Casimir inequalities for a spin-(½, ½, 3/2) Heisenberg strip with three sites, one square and three pentagons per cell

Each cell n ∈ ℤ has spins aₙ, bₙ and cₙ of lengths ½, ½ and 3/2 (ħ = 1), and

H = Σₙ [aₙ·cₙ + cₙ·bₙ₊₁ + aₙ·aₙ₊₁ + bₙ·bₙ₊₁ + bₙ·aₙ₊₁].

Bound the ground-state energy per cell, e, in exact rationals by adding angular momenta.

Bounds and percentage ranges are rounded outwards (lower ends down, upper ends up), but a fraction's decimal after ≈ is rounded to the nearest. The gap and percentages come from the printed bounds.

Averaged over n, let x = ⟨aₙ·cₙ + cₙ·bₙ₊₁⟩/2, y = ⟨aₙ·aₙ₊₁ + bₙ·bₙ₊₁⟩/2 and z = ⟨bₙ·aₙ₊₁⟩, so that e = 2x + 2y + z. A block here is two groups of spins, with one coupling inside each and one between them. The pairs in a group of total length A add up to [A(A + 1) − Σs(s + 1)]/2, and groups of lengths A ≥ B have a scalar product in [−B(A + 1), AB]. A block's lowest level, averaged over its images under the lattice's symmetries, is a linear inequality on the means, and a linear program combines these.

Single bonds give x ≥ −5/4, y ≥ −3/4 and z ≥ −3/4, so e ≥ −5/2 − 3/2 − 3/4 = −19/4 = −4.75.

Blocks of three spins:
- a₁·(c₁ + a₂) ≥ −½×(2 + 1), so x + y ≥ −3/2 (the last optimum had −2).
- a₂·(b₁ + c₂) ≥ −½×(2 + 1), so x + z ≥ −3/2 (was −2).
- a₂·(a₁ + a₃) ≥ −½×(1 + 1), so y ≥ −1/2 (was −3/4).
Then e = (x + y) + (x + z) + y ≥ −3/2 − 3/2 − 1/2 = −7/2 = −3.5. An optimal point is x = −1, y = −1/2, z = −1/2.

Blocks of four spins:
- a₂·(a₁ + c₂ + a₃) ≥ −½×(5/2 + 1), so x + 2y ≥ −7/4 (was −2).
Then e = (x + 2y) + (x + z) ≥ −7/4 − 3/2 = −13/4 = −3.25. An optimal point is x = −5/4, y = −1/4, z = −1/4. Such blocks of five or six gain nothing in x, y and z alone.

Bring in the uncoupled p = ⟨bₙ·cₙ + cₙ·aₙ₊₁⟩/2, which must cancel in the end:
- a₂·(a₁ + b₁ + c₂) ≥ −½×(5/2 + 1), so x + y + z ≥ −7/4.
- With c₁ + a₂ of length 1 or 2, 4 a₁·(c₁ + a₂) + c₁·a₂ is at least −4 − 5/4 = −21/4 or −6 + 3/4 = −21/4, so 4x + 4y + p ≥ −21/4.
- With b₁ + a₂ of length 0 or 1, −2 c₁·(b₁ + a₂) + 3 b₁·a₂ is at least 0 − 9/4 = −9/4 or −3 + 3/4 = −9/4, so 3z − 4p ≥ −9/4.
Then e = (10/13)(x + y + z) + (4/13)(4x + 4y + p) + (1/13)(3z − 4p) ≥ −35/26 − 21/13 − 9/52 = −163/52 ≈ −3.1346. An optimal point is x = −59/52, y = −1/4, z = −19/52, p = 15/52.

Bring in the uncoupled q = ⟨bₙ·cₙ₊₁ + cₙ·aₙ₊₂⟩/2 and r = ⟨bₙ·aₙ₊₂⟩, which must cancel in the end:
- With b₁ + c₁ + a₃ of length ½, 3/2 or 5/2, 5 b₂·(b₁ + c₁ + a₃) + b₁·c₁ + b₁·a₃ + c₁·a₃ is at least −15/4 − 9/4 = −6, −25/4 − 3/4 = −7 or −35/4 + 7/4 = −7, so 5x + 5y + 5z + p + q + r ≥ −7.
- With b₁ + c₂ of length 1 or 2, 4 a₂·(b₁ + c₂) + b₁·c₂ is at least −4 − 5/4 = −21/4 or −6 + 3/4 = −21/4, so 4x + 4z + q ≥ −21/4.
- With b₁ + b₂ of length 0 or 1, −2 c₂·(b₁ + b₂) + 3 b₁·b₂ is at least 0 − 9/4 = −9/4 or −3 + 3/4 = −9/4, so 3y − 2p − 2q ≥ −9/4.
- b₁·a₃ ≤ ½×½, so r ≤ 1/4.
Then e = (10/89)(5x + 5y + 5z + p + q + r) + (26/89)(4x + 4y + p) + (6/89)(4x + 4z + q) + (8/89)(3y − 2p − 2q) + (5/89)(3z − 4p) − (10/89)r ≥ −70/89 − 273/178 − 63/178 − 18/89 − 45/356 − 5/178 = −1079/356 ≈ −3.0309. An optimal point is x = −433/356, y = −71/356, z = −71/356, p = 147/356, q = 147/356, r = 1/4.

All two-group blocks of up to six among seven consecutive spins (ordered a₁, b₁, c₁, a₂, …), with 12 unknowns, give e ≥ −2.9937 from 10 inequalities, a separate certificate that is not printed. The uncoupled p, q and r were picked with hindsight, by trying subsets of the means in this program's certificate.

From above, take products of blocks in which two groups at full length are coupled to their least total spin. The projection theorem gives the moments, and a bond between blocks has their product. Periods of 1, 2 and 3 cells were searched.
- Single spins, repeated every two cells: point a₁, b₂, c₂ up and b₁, c₁, a₂ down. Then x = −3/4, y = −1/4 and z = 1/4, so e ≤ −7/4 = −1.75.
- Pairs, repeated every three cells: couple c₁ with b₂ to total spin 1, pointing down, so that ⟨c₁·b₂⟩ = −5/4, ⟨cᶻ₁⟩ = −5/4 and ⟨bᶻ₂⟩ = 1/4; likewise c₂ with b₃, pointing up; likewise c₃ with a₃, pointing down; point a₁, b₁ up and a₂ down. Then x = (−3×5/8 − 3×5/4)/6 = −15/16, y = (−1/4 − 2×1/8 + 2×1/8 − 1/16)/6 = −5/96 and z = (−1/4 + 1/16 − 1/8)/3 = −5/48, so e ≤ −25/12 ≈ −2.0833.
- Up to five spins, repeated every two cells: couple c₁ with a₁ + b₂ (spin 1) to total spin ½, pointing up, so that, for example, ⟨a₁·c₁⟩ = −5/4, ⟨cᶻ₁⟩ = 5/6 and ⟨aᶻ₁⟩ = −1/6; likewise c₂ with a₂ + b₃, pointing down. Then x = −5/4, y = −1/36 and z = 1/36, so e ≤ −91/36 ≈ −2.5278.

Numerically, locally translation-invariant density matrices on 9 spins certify e ≥ −2.807 (2 s for the best cluster tried), and a matrix-product state of bond dimension 32 certifies e ≤ −2.745 (2 s). The gap between the rational bounds −2.9937 (from all two-group blocks) and −91/36 is 0.466, about 17% of |e| ≈ 2.745. By the numerical bounds, the rational lower bound's own error is 40 to 54% of that gap.

The matrix-product state has x = −1.1727, y = −0.1387, z = −0.1230, p = 0.2661, q = 0.2210 and r = 0.0785 (uncertified). Its excess over −1079/356 is the sum of each inequality's slack times its multiplier:

inequality | slack | multiplier | product
5x + 5y + 5z + p + q + r ≥ −7 | 0.3936 | 10/89 | 0.0442
4x + 4y + p ≥ −21/4 | 0.2705 | 26/89 | 0.0790
4x + 4z + q ≥ −21/4 | 0.2882 | 6/89 | 0.0194
3y − 2p − 2q ≥ −9/4 | 0.8597 | 8/89 | 0.0773
3z − 4p ≥ −9/4 | 0.8166 | 5/89 | 0.0459
r ≤ 1/4 | 0.1715 | 10/89 | 0.0193

These products, from the rounded means, add up to 0.2851.

With coupling J on the z bonds, e = 2x + 2y + Jz. Leaving out the uncoupled pairs, the inequalities above give:

J | optimal x, y, z | e ≥
0 to 2 | −5/4, −1/4, −1/4 | −3 − (1/4)J
2 to 4 | −3/4, −1/4, −3/4 | −2 − (3/4)J